One qubit and two modes with rotating-wave and transverse coupling

With Pauli matrices X, Y, Z and untruncated oscillators a and b, in units of a's quantum,
H = a†a + b†b + [(0.8X − 0.8iY)a† + h.c.] + X(b + b†).
Bound the ground energy E from below, by sums of squares and by constraints on the ground state's moments.

Bounds are rounded outwards (lower ones down, upper ones up). Gaps and percentages come from the printed numbers, unless stated otherwise.

H is real and commutes with Z(−1)^(a†a + b†b). A Ritz state with up to 16 quanta gives E ≤ −1.81849, which is S ≈ 1.82 below the uncoupled level at 0. Dropping the squares A†A with A = 0.8X − 0.8iY + a and A†A with A = X + b leaves −2.28 − 1.28Z, so E ≥ −3.5600, a gap of 0.96 S.

Any other squares A†A may be dropped too, if what remains acts on the qubit alone. Letting A combine a, a†, b, b† and qubit operators of the same symmetry gives −2.4833, closing 62% of that gap. Further terms in A, the best pair first:
Za and Za†: −1.9684, 91% closed (in their place, the pair with Zb would reach about −2.0719).
Zb and Zb†: −1.9194, 94% closed.

Pruned and rounded, such a certificate is H = R + Σ Qᵢⱼvᵢ†vⱼ, with Q positive semidefinite and given by its lower triangle:
v = (X, iY, a, a†, b, b†, Za, Za†),
Q = [1.404; 0.082, 0.302; 0.26, −0.039, 0.311; 0.18, 0.065, 0.067, 0.068; 0.817, 0.034, −0.063, −0.017, 0.92; 0.183, 0.034, 0.017, 0.063, 0, 0.08; −0.368, 0.263, −0.082, −0.045, −0.085, −0.107, 0.497; 0.328, 0.097, 0.045, 0.082, 0.107, 0.085, −0.067, 0.124].
Expanding reproduces H's terms with oscillators, for example:
Xa: 0.26 + 0.18 + 0.263 + 0.097 = 0.8
iYa: 0.368 + 0.328 + 0.039 + 0.065 = 0.8
Xb: 0.817 + 0.183 = 1
a†a: 0.311 + 0.068 + 0.497 + 0.124 = 1
b†b: 0.92 + 0.08 = 1
iYb: −0.034 + 0.034 = 0
a²: 0.067 − 0.067 = 0
ab: 0.017 − 0.017 = 0
b†a: −0.063 + 0.063 = 0
Za²: 0.045 − 0.045 = 0
What remains is R = −1.978, so E ≥ −1.978. This short version closes 91% of the first gap.

Allowing every A that is linear in the oscillators is the same as minimizing ⟨H⟩ over moments of degree 2 with all ⟨A†A⟩ ≥ 0, and gives −1.9194. An eigenstate also has ⟨[H, O]⟩ = 0, which that optimum violates. Of the most violated cases, these four gain most, with shares from unrounded bounds:
[H, Xb] = −1 − Xb + 1.6(Zab − Za†b) has the mean 0.29. Imposed alone, it closes 32% of what is left.
[H, Xa] = −0.8 − 0.8Z − Xa + 1.6(Za² − Za†a) has the mean 0.26. Imposed alone, it closes 12% of what is left.
[H, iYb] = −Z − iYb − 1.6(Zab + Za†b) − 2(Zb² + Zb†b) has the mean −0.32. Imposed alone, it closes 3.0% of what is left.
[H, iYa] = −0.8 − 0.8Z − iYa − 1.6(Za² + Za†a) − 2(Zab + Zb†a) has the mean −0.21. Imposed alone, it closes 2.0% of what is left.
A ground state has ⟨O†[H, O]⟩ ≥ 0 as well, since O cannot lower its energy. The cases that limit the fourth moments are
O = a²: ⟨1.6Xa†²a − 1.6iYa†²a + 2a†²a²⟩ ≤ 0.
O = ab: ⟨Xa†b†a + 0.8Xa†b†b − 0.8iYa†b†b + 2a†b†ab⟩ ≤ 0.
O = b²: ⟨2Xb†²b + 2b†²b²⟩ ≤ 0.

In the table O runs over the products whose commutator fits the degree, and ⟨Oᵢ†[H, Oⱼ]⟩ is a positive matrix.
constraints | moments | lower bound | gap/S | time
degree 2: squares | 17 | −1.9194 | 0.055 | 10 ms
and [H, O] | 17 | −1.8574 | 0.021 | 20 ms
and O†[H, O] | 17 | −1.8574 | 0.021 | 20 ms
degree 4: squares alone | 75 | −1.9194 | 0.055 | 60 ms
and O†[H, O] for O = a², ab, b² | 75 | −1.8371 | 0.010 | 40 ms
and [H, O] | 75 | −1.8229 | 0.0024 | 50 ms
and O†[H, O] | 75 | −1.81873 | 1.3e-4 | 0.1 s
Squares of degree 4 alone gain nothing, as their quartic terms cannot cancel. The solver's residuals are bounded with the ground state's ‖aᵏψ‖ ≤ 1.6ᵏ and ‖bᵏψ‖ ≤ 1, which follow from taking those powers for O. Maximizing ⟨H⟩ under the last row's constraints gives E ≤ −1.783 with no trial state.

With ⟨H⟩ held below the Ritz bound, the sixth row encloses these moments of the equal mixture of ground states:
moment | first row's optimum (uncertified) | proved
⟨Xa⟩ | −0.749 | [−0.69, −0.66]
⟨iYa⟩ | −0.244 | [−0.24, −0.21]
⟨Xb⟩ | −0.865 | [−0.82, −0.77]
⟨a²⟩ | 0.404 | [0.34, 0.38]
⟨a†a⟩ | 0.626 | [0.49, 0.53]
⟨b†b⟩ | 0.774 | [0.66, 0.72]